15 free fermions in a polyomino of 16 squares

· A B · ·
· C D E F
G H I J K
L M N · ·
· O P · ·

A to P are unit squares. Spinless fermions fill the lowest 15 levels λₙ of the continuum −∇² in their union, which has hard walls. Bound each level and the total energy. How sharp is Yang's inequality?

Bounds are rounded outwards (lower ones down, upper ones up). Gaps and percentages come from the printed bounds.

With area 16, the Li–Yau bound on the sum is 2π×15²/16 ≥ 88.35. Cutting the region into rectangles, and freeing each side that isn't entirely wall, lowers every level. A rectangle's levels are π² times the sum of (half-waves/length)² along x and y:

piece | size | hard on | levels/π²
ABCDHIMNOP | 2×5 | bottom, top | 0 + (1/5)² = 1/25; 0 + (2/5)² = 4/25; (1/2)² + (1/5)² = 29/100; 0 + (3/5)² = 9/25; (1/2)² + (2/5)² = 41/100; (1/2)² + (3/5)² = 61/100; 0 + (4/5)² = 16/25; (1/2)² + (4/5)² = 89/100; 0 + 1 = 1; 1 + (1/5)² = 26/25; 1 + (2/5)² = 29/25; too high: (1/2)² + 1 = 5/4
EFJK | 2×2 | right, bottom, top | (1/4)² + (1/2)² = 5/16; (3/4)² + (1/2)² = 13/16; (1/4)² + 1 = 17/16; too high: (3/4)² + 1 = 25/16
GL | 1×2 | left, bottom, top | (1/2)² + (1/2)² = 1/2; too high: (1/2)² + 1 = 5/4

Hard partitions raise every level:

piece | size | levels/π²
ABCDHIMNOP | 2×5 | (1/2)² + (1/5)² = 29/100; (1/2)² + (2/5)² = 41/100; (1/2)² + (3/5)² = 61/100; (1/2)² + (4/5)² = 89/100; 1 + (1/5)² = 26/25; 1 + (2/5)² = 29/25; (1/2)² + 1 = 5/4; 1 + (3/5)² = 34/25; 1 + (4/5)² = 41/25; (1/2)² + (6/5)² = 169/100; 1 + 1 = 2; too high: (1/2)² + (7/5)² = 221/100
EFJK | 2×2 | (1/2)² + (1/2)² = 1/2; (1/2)² + 1 = 5/4; 1 + (1/2)² = 5/4; 1 + 1 = 2; too high: (1/2)² + (3/2)² = 5/2
GL | 1×2 | 1 + (1/2)² = 5/4; 1 + 1 = 2; too high: 1 + (3/2)² = 13/4

Crouzeix–Raviart levels μₙ on triangles of diameter at most h give 1/λₙ ≤ 1/μₙ + (0.1893h)² (Liu). This proves λ₁₇ ≥ 17.2, which lets the Lehmann–Goerisch method turn 16 piecewise polynomial Ritz functions into lower bounds. Level by level, there are four lower bounds and two upper ones:

n | ≥ cut | ≥ enclosing 5×5 box | ≥ Liu | ≥ Lehmann | ≤ Ritz | ≤ partitioned
1 | 0.39 | 0.78 | 1.79 | 1.81085 | 1.81086 | 2.87
2 | 1.57 | 1.97 | 3.10 | 3.13051 | 3.13052 | 4.05
3 | 2.86 | 1.97 | 4.20 | 4.22743 | 4.22744 | 4.94
4 | 3.08 | 3.15 | 5.35 | 5.39408 | 5.39409 | 6.03
5 | 3.55 | 3.94 | 5.80 | 5.85256 | 5.85258 | 8.79
6 | 4.04 | 3.94 | 7.53 | 7.59782 | 7.59784 | 10.27
7 | 4.93 | 5.13 | 8.53 | 8.61786 | 8.61789 | 11.45
8 | 6.02 | 5.13 | 10.09 | 10.20866 | 10.20872 | 12.34
9 | 6.31 | 6.71 | 10.65 | 10.80407 | 10.80415 | 12.34
10 | 8.01 | 6.71 | 11.11 | 11.22361 | 11.22368 | 12.34
11 | 8.78 | 7.10 | 11.84 | 11.97191 | 11.97199 | 12.34
12 | 9.86 | 7.89 | 12.35 | 12.50382 | 12.50391 | 13.43
13 | 10.26 | 7.89 | 14.63 | 14.84905 | 14.84927 | 16.19
14 | 10.48 | 9.86 | 14.88 | 15.10701 | 15.10735 | 16.68
15 | 11.44 | 9.86 | 15.79 | 16.03227 | 16.03305 | 19.74

Below, bracketing sums the cut and partitioned columns, and the finer Liu row and the last row sum theirs. The other rows are separate runs. Rows with a polynomial degree use Lehmann–Goerisch and Ritz, on meshes that are plain or graded towards the re-entrant corners. Liu's totals are compared with the last upper bound.

method | size | total ≥ | total ≤ | gap/upper | time
bracketing | 3 and 3 pieces | 91 | 164 | 45% | –
Liu, h = 0.50 | 364 edges | 118.6 | – | 15% | 50 ms
Liu, h = 0.13 | 6064 edges | 137.6 | – | 1.2% | 0.7 s
degree 2 | 109 functions | no bound, as Ritz value 16 is 17.71 | 144.9 | – | 7 ms
degree 3 | 259 functions | 136.0 | 139.9 | 2.8% | 20 ms
degree 3, graded | 667 functions | 137.7 | 139.6 | 1.4% | 50 ms
degree 5, graded | 3071 functions | 139.3315 | 139.3334 | 0.0014% | 0.2 s

In the plane, Yang's second inequality limits each level to three times the mean of those before it. For n = 2 to 15, the Ritz values make that at most 5.44, 7.42, 9.17, 11.0, 12.3, 14.1, 15.7, 17.6, 19.3, 20.7, 22.1, 23.4, 25.0, 26.5. It comes closest at n = 8, where Lehmann's bound is 65% of the limit.